Cluster expansion of a lattice gas on the square-kagome lattice: how to share the energy among clusters

The infinite square-kagome lattice has sites (−1,−1), (1,−1), (−1,1), (1,1) of type A and (3,0), (0,3) of type B, repeated with periods (6,0) and (0,6), with metric R² = x² + y². Each site has an occupation n = 0 or 1, and H = Σ V nᵢnⱼ + Σ W nᵢnⱼnₖ + Σ Y nᵢnⱼnₖnₗ − Σ μ nᵢ, counting each pair once, with couplings labelled by symmetry class. W acts on every image of the triangle (1,−1), (3,0), (1,1) (2/3 per site). Y acts on every image of the square (−1,−1), (1,−1), (−1,1), (1,1) (1/6 per site).

class | R² | example | pairs per site
1 | 4 | (−1,1) to (1,1), A–A | 2/3
2 | 5 | (1,1) to (3,0), A–B | 4/3

Bound the ground-state energy per site, E₀, for (V₁, V₂, W, Y, μ) = (10, 10, 3, 1, 13) and (5, 5, −2, −1, 11).

With spatial averages θ = ⟨n⟩, P = ⟨nᵢnⱼ⟩, T = ⟨nᵢnⱼnₖ⟩ and U = ⟨nᵢnⱼnₖnₗ⟩, the energy per site is E = (2/3)V₁P₁ + (4/3)V₂P₂ + (2/3)WT + (1/6)YU − (2/3)μθ_A − (1/3)μθ_B. If a cluster's energy ε averages to E over its symmetry images, then E₀ ≥ min ε. Equal shares divide each coefficient by the number of such terms in the cluster. Optimized shares, from a linear program, move weight between terms that are congruent under the lattice's symmetries. Consistent marginals also allow differences of congruent products that are not in H, which average to zero too. Every bound is checked exactly on all states. The clusters need not be nested, and a site's letter also stands for its value.

sites | cluster | terms in θ_A, θ_B, P₁, P₂, T, U | states up to symmetry
6 | a (−1,−1), b (1,−1), c (−3,0), d (3,0), e (−1,1), f (1,1) | 4, 2, 4, 4, 2, 1 | 24
8 | a (0,−3), b (−1,−1), c (1,−1), d (−3,0), e (3,0), f (−1,1), g (1,1), k (0,3) | 4, 4, 4, 8, 4, 1 | 51
9 | a (0,−3), b (−1,−1), c (1,−1), d (5,−1), e (3,0), f (−1,1), g (1,1), k (5,1), l (0,3) | 6, 3, 5, 8, 4, 1 | 272
11 | a (−1,−1), b (1,−1), c (5,−1), d (7,−1), e (−3,0), f (3,0), g (9,0), k (−1,1), l (1,1), m (5,1), o (7,1) | 8, 3, 8, 8, 4, 2 | 576

The 6-site cluster can be checked by hand. The table below lists its states up to symmetry, with their sums of the terms in θ_A, θ_B, P₁, P₂, T, U, and their energies.
For (10, 10, 3, 1, 13), equal shares for (θ_A, θ_B, P₁, P₂, T, U) are (−13/6, −13/6, 5/3, 10/3, 1, 1/6), which gives ε₁ ≥ −29/6. Adding −(1/2)(ab + ef) + (1/2)(ae + bf), which averages to 0, gives ε₁′ ≥ −13/3.
For (5, 5, −2, −1, 11), equal shares are (−11/6, −11/6, 5/6, 5/3, −2/3, −1/6), which gives ε₂ ≥ −14/3. Adding −(1/2)(ab + ef) + (1/2)(ae + bf), which averages to 0, gives ε₂′ ≥ −25/6.

abcdef | sums of its terms | 6ε₁ | 6ε₁′ | 6ε₂ | 6ε₂′
000000 | 0, 0, 0, 0, 0, 0 | 0 | 0 | 0 | 0
000001 | 1, 0, 0, 0, 0, 0 | −13 | −13 | −11 | −11
000011 | 2, 0, 1, 0, 0, 0 | −16 | −19 | −17 | −20
000100 | 0, 1, 0, 0, 0, 0 | −13 | −13 | −11 | −11
000101 | 1, 1, 0, 1, 0, 0 | −6 | −6 | −12 | −12
000110 | 1, 1, 0, 0, 0, 0 | −26 | −26 | −22 | −22
000111 | 2, 1, 1, 1, 0, 0 | −9 | −12 | −18 | −21
001100 | 0, 2, 0, 0, 0, 0 | −26 | −26 | −22 | −22
001101 | 1, 2, 0, 1, 0, 0 | −19 | −19 | −23 | −23
001111 | 2, 2, 1, 2, 0, 0 | −2 | −5 | −19 | −22
010001 | 2, 0, 1, 0, 0, 0 | −16 | −13 | −17 | −14
010010 | 2, 0, 0, 0, 0, 0 | −26 | −26 | −22 | −22
010011 | 3, 0, 2, 0, 0, 0 | −19 | −19 | −23 | −23
010101 | 2, 1, 1, 2, 1, 0 | 17 | 20 | −12 | −9
010110 | 2, 1, 0, 1, 0, 0 | −19 | −19 | −23 | −23
010111 | 3, 1, 2, 2, 1, 0 | 14 | 14 | −18 | −18
011001 | 2, 1, 1, 0, 0, 0 | −29 | −26 | −28 | −25
011011 | 3, 1, 2, 1, 0, 0 | −12 | −12 | −24 | −24
011101 | 2, 2, 1, 2, 1, 0 | 4 | 7 | −23 | −20
011110 | 2, 2, 0, 2, 0, 0 | −12 | −12 | −24 | −24
011111 | 3, 2, 2, 3, 1, 0 | 21 | 21 | −19 | −19
110011 | 4, 0, 4, 0, 0, 1 | −11 | −11 | −25 | −25
110111 | 4, 1, 4, 2, 1, 1 | 22 | 22 | −20 | −20
111111 | 4, 2, 4, 4, 2, 1 | 55 | 55 | −15 | −15

For (10, 10, 3, 1, 13), take particles only where x − y ≡ 1, 2 mod 3 (6-site cell). Its moments (θ_A, θ_B, P₁, P₂, T, U) are (1/2, 0, 0, 0, 0, 0), so E₀ ≤ −13/3. The table gives a lowest state of each cluster under equal shares, and its lower bounds. Gaps, in brackets, are relative to the ordering energy (a uniformly random configuration’s energy minus this one’s), −119/96 + 13/3 = 99/32. Consistent marginals gain nothing over optimized shares on these clusters. An entry “same” repeats the bound to its left.

sites | lowest state | equal | optimized
6 | 011001 | −29/6 (16%) | −13/3
8 | 00100100 | −13/3 | same
9 | 011100011 | −41/9 (7.2%) | −13/3
11 | 01101010110 | −50/9 (40%) | −13/3

So E₀ = −13/3. On 6 sites equal shares pick 011001, which, averaged over the cluster's symmetries, gives ⟨ae⟩ = 1/2 but ⟨ab⟩ = 0, although these are congruent.

For (5, 5, −2, −1, 11), take particles on type A and vacancies on type B. Its moments are (1, 0, 1, 0, 0, 1), so E₀ ≤ −25/6. Gaps, in brackets, are relative to the ordering energy, −305/96 + 25/6 = 95/96. Consistent marginals gain nothing over optimized shares on these clusters.

sites | lowest state | equal | optimized
6 | 011001 | −14/3 (51%) | −25/6
8 | 01100110 | −25/6 | same
9 | 101101011 | −5 (84%) | −25/6
11 | 01101010110 | −95/18 (112%) | −25/6

So E₀ = −25/6.

The linear programs for the two largest clusters took 0.08 s on 9 sites and 0.1 s on 11 sites.